Spin conditions in density-matrix bounds: the H₆⁻ zigzag at 1.3 Å, (7e, 6o)

The 6 protons lie in order along a strip of equilateral triangles with the side 1.3 Å. H is the Coulomb Hamiltonian of 7 electrons in all 6 orbitals of STO-6G, taken as natural orbitals of the lowest ²Ag. This finite model is defined by its integrals in double precision, and its lower bounds say nothing about the continuum.

Orbitals (C2h labels; main atomic weights):
1 (ag): σ; H3/H4 1s 52%, H2/H5 1s 34%
2 (bu): σ; H1/H6 1s 59%, H2/H5 1s 32%
3 (bu): σ*; H2/H5 1s 53%, H3/H4 1s 39%
4 (ag): σ*; H1/H6 1s 86%, H3/H4 1s 10%
5 (ag): σ*; H2/H5 1s 62%, H3/H4 1s 38%
6 (bu): σ*; H3/H4 1s 52%, H1/H6 1s 33%

The determinant Φ with occupations |222100⟩ and unpaired spins up lies at −2.6234 hartree. E is H's lowest doublet eigenvalue, in millihartree (mEh) from there, and −E will be called the correlation energy. How much does each way of imposing the spin tighten the lower bound, and can the bounds order the doublet and the quartet of this H?

Energy bounds are rounded outwards (lower ones down, upper ones up). The gaps and percentages that follow come from the printed numbers.

⟨H⟩ is linear in the one- and two-electron density matrices (the moments), so its minimum under conditions that every state obeys is a lower bound, here certified in interval arithmetic. The minimizing moments are called the optimum. With annihilators a, occupations n = a†a and their total N, ⟨B†B⟩ ≥ 0 for any linear combination B of monomials aa (D), a†a† (Q) or a†a (G). For aaa (T1) or a†aa (T2), the three-electron terms cancel in ⟨B†B + BB†⟩ ≥ 0. T2′ is ⟨B†B + CC†⟩ ≥ 0, where C is of type a†aa and B adds single annihilators to it.

Full CI (105 ²Ag functions) gives a state Ψ with the leading weights |222100⟩ 0.857, |220120⟩ 0.038, |212101⟩ 0.027, |121111⟩ 0.019, |221101⟩ 0.0088, |221011⟩ 0.0078 and occupations 1.966, 1.938, 1.848, 0.999, 0.143, 0.106. Ψ proves E ≤ −137.279 and is numerically exact, so a lower bound's gap to that is its own slack. The lowest quartet (⁴Bu, led by |221110⟩ 0.885, |211111⟩ 0.047) is at most 25.624 and the lowest sextet (⁶Bu, led by |211111⟩ 0.9969, |111211⟩ 0.0031) is at most 358.2.

With only ⟨X(N − 7)⟩ = 0, for X = 1 or a†a, every spin is admitted. ⟨X(S_z − 1/2)⟩ = 0 admits every S ≥ 1/2. ⟨S²⟩ = 3/4 can also be put on spin-averaged moments. One can also fix ⟨S²⟩ together with any S_z of the doublet. In the top component, S_z = 1/2, which is Ψ's and has 4 ↑ and 3 ↓ electrons, ⟨S₋S₊⟩ = 3/4 − 1/2×3/2 = 0, so ⟨XS₊⟩ = 0 as well.

Lower bounds on E, with gaps over the correlation energy:
imposed | moments | DQG | DQG+T1 | DQG+T1+T2′ | seconds | ⟨S²⟩ at DQG
no spin | 201 | −177.4 (29%) | −155.84 (14%) | −140.53 (2.4%) | 0.1/0.2/0.7 | 0.57
S², averaged | 201 | −176.3 (28%) | −153.98 (12%) | −140.52 (2.4%) | 0.08/0.2/0.8 | 0.75
S_z = 1/2 alone | 498 | −158.7 (16%) | −144.21 (5.0%) | −138.102 (0.60%) | 0.3/0.6/3.0 | 0.78
S², S_z = 1/2, S₊ | 498 | −157.06 (14%) | −143.76 (4.7%) | −138.018 (0.54%) | 0.3/0.5/3.0 | 0.75

The top component closes 49% of the averaged DQG gap.

With S_z = 1/2 alone, the DQG optimum breaks ⟨XS₊⟩ = 0 for X = a†₄↓a₄↑.
term of XS₊ | Ψ | that optimum
a†₁↑a†₄↓a₄↑a₁↓ | −0.001 | −0.004
a†₂↑a†₄↓a₄↑a₂↓ | −0.009 | −0.012
a†₃↑a†₄↓a₄↑a₃↓ | −0.003 | 0.002
n₄↓ − n₄↑n₄↓ | 0.026 | 0.054
a†₄↓a†₅↑a₅↓a₄↑ | −0.002 | 0.006
a†₄↓a†₆↑a₆↓a₄↑ | −0.011 | −0.015
sum | 0.000 | 0.031

Even in the top component, the DQG optimum violates T1, for example on orbitals 2 [σ] and 3, 4, 5 [σ*]. Take B₁ = a₅↓a₃↓a₂↓ and B₂ = a₄↓a₃↓a₂↓ (braces are anticommutators).
rounded mean of | Ψ | DQG
{B₁†, B₁} = n₂↓n₃↓n₅↓ + (1−n₂↓)(1−n₃↓)(1−n₅↓) = 1 − n₂↓ − n₃↓ − n₅↓ + n₂↓n₃↓ + n₂↓n₅↓ + n₃↓n₅↓ | 0.009 | 0.006
{B₂†, B₂} = n₂↓n₃↓n₄↓ + (1−n₂↓)(1−n₃↓)(1−n₄↓) | 0.004 | 0.002
{B₁†, B₂} = [n₂↓n₃↓ − (1−n₂↓)(1−n₃↓)]a†₅↓a₄↓ = −(1 − n₂↓ − n₃↓)a†₅↓a₄↓ | 0.003 | 0.010
In the last column the cross term's size exceeds the Cauchy–Schwarz limit √(0.006×0.002) = 0.003. For B = B₁ − B₂, ⟨B†B + BB†⟩ = 0.006 + 0.002 − 2×0.010 = −0.012, against 0.007 in Ψ. Alone, this 2×2 block gives E ≥ −156.95, closing 0.6% of the gap.

There too, the DQG optimum violates T2, for example on orbitals 2 [σ] and 3, 5, 6 [σ*]. Take B₁ = a†₆↑a₅↓a₂↑ and B₂ = a†₆↑a₅↓a₃↑.
rounded mean of | Ψ | DQG
{B₁†, B₁} = n₂↑n₅↓(1−n₆↑) + (1−n₂↑)(1−n₅↓)n₆↑ = n₆↑ + n₂↑n₅↓ − n₂↑n₆↑ − n₅↓n₆↑ | 0.0600 | 0.0456
{B₂†, B₂} = n₃↑n₅↓(1−n₆↑) + (1−n₃↑)(1−n₅↓)n₆↑ | 0.0229 | 0.0116
{B₁†, B₂} = [n₅↓(1−n₆↑) − (1−n₅↓)n₆↑]a†₂↑a₃↑ = (n₅↓ − n₆↑)a†₂↑a₃↑ | 0.0248 | 0.0258
In the last column the cross term's size exceeds the Cauchy–Schwarz limit √(0.0456×0.0116) = 0.0230. For B = B₁ − 2B₂, ⟨B†B + BB†⟩ = 0.0456 + 4×0.0116 − 4×0.0258 = −0.0112, against 0.0524 in Ψ. Alone, this 2×2 block gives E ≥ −157.04, closing 0.1% of the gap.

With averaged moments, the DQG optimum violates T1, for example on orbitals 4, 6 [σ*]. For B = a₆↑a₄↓a₄↑, {B†, B} = n₄↑n₄↓n₆↑ + (1−n₄↑)(1−n₄↓)(1−n₆↑) = 1 − n₄↑ − n₄↓ − n₆↑ + n₄↑n₄↓ + n₄↑n₆↑ + n₄↓n₆↑ has the mean 0.007 in the averaged Ψ, but −0.010 in that optimum.

The quartet is bounded with averaged moments and ⟨S²⟩ = 15/4. With the top component's bounds and the two trial energies, that encloses its height above the doublet.
conditions | quartet ≥ | at least | at most
DQG | −20.5 | −20.5 − (−137.279) = 116.779 | 25.624 − (−157.06) = 182.684
DQG+T1 | 11.41 | 11.41 − (−137.279) = 148.689 | 25.624 − (−143.76) = 169.384
DQG+T1+T2′ | 16.50 | 16.50 − (−137.279) = 153.779 | 25.624 − (−138.018) = 163.642
DQG proves that the doublet is the lower of the two in these orbitals, and the last rung pins the splitting to a width of 9.863, or 6.1% of the trial energies' difference.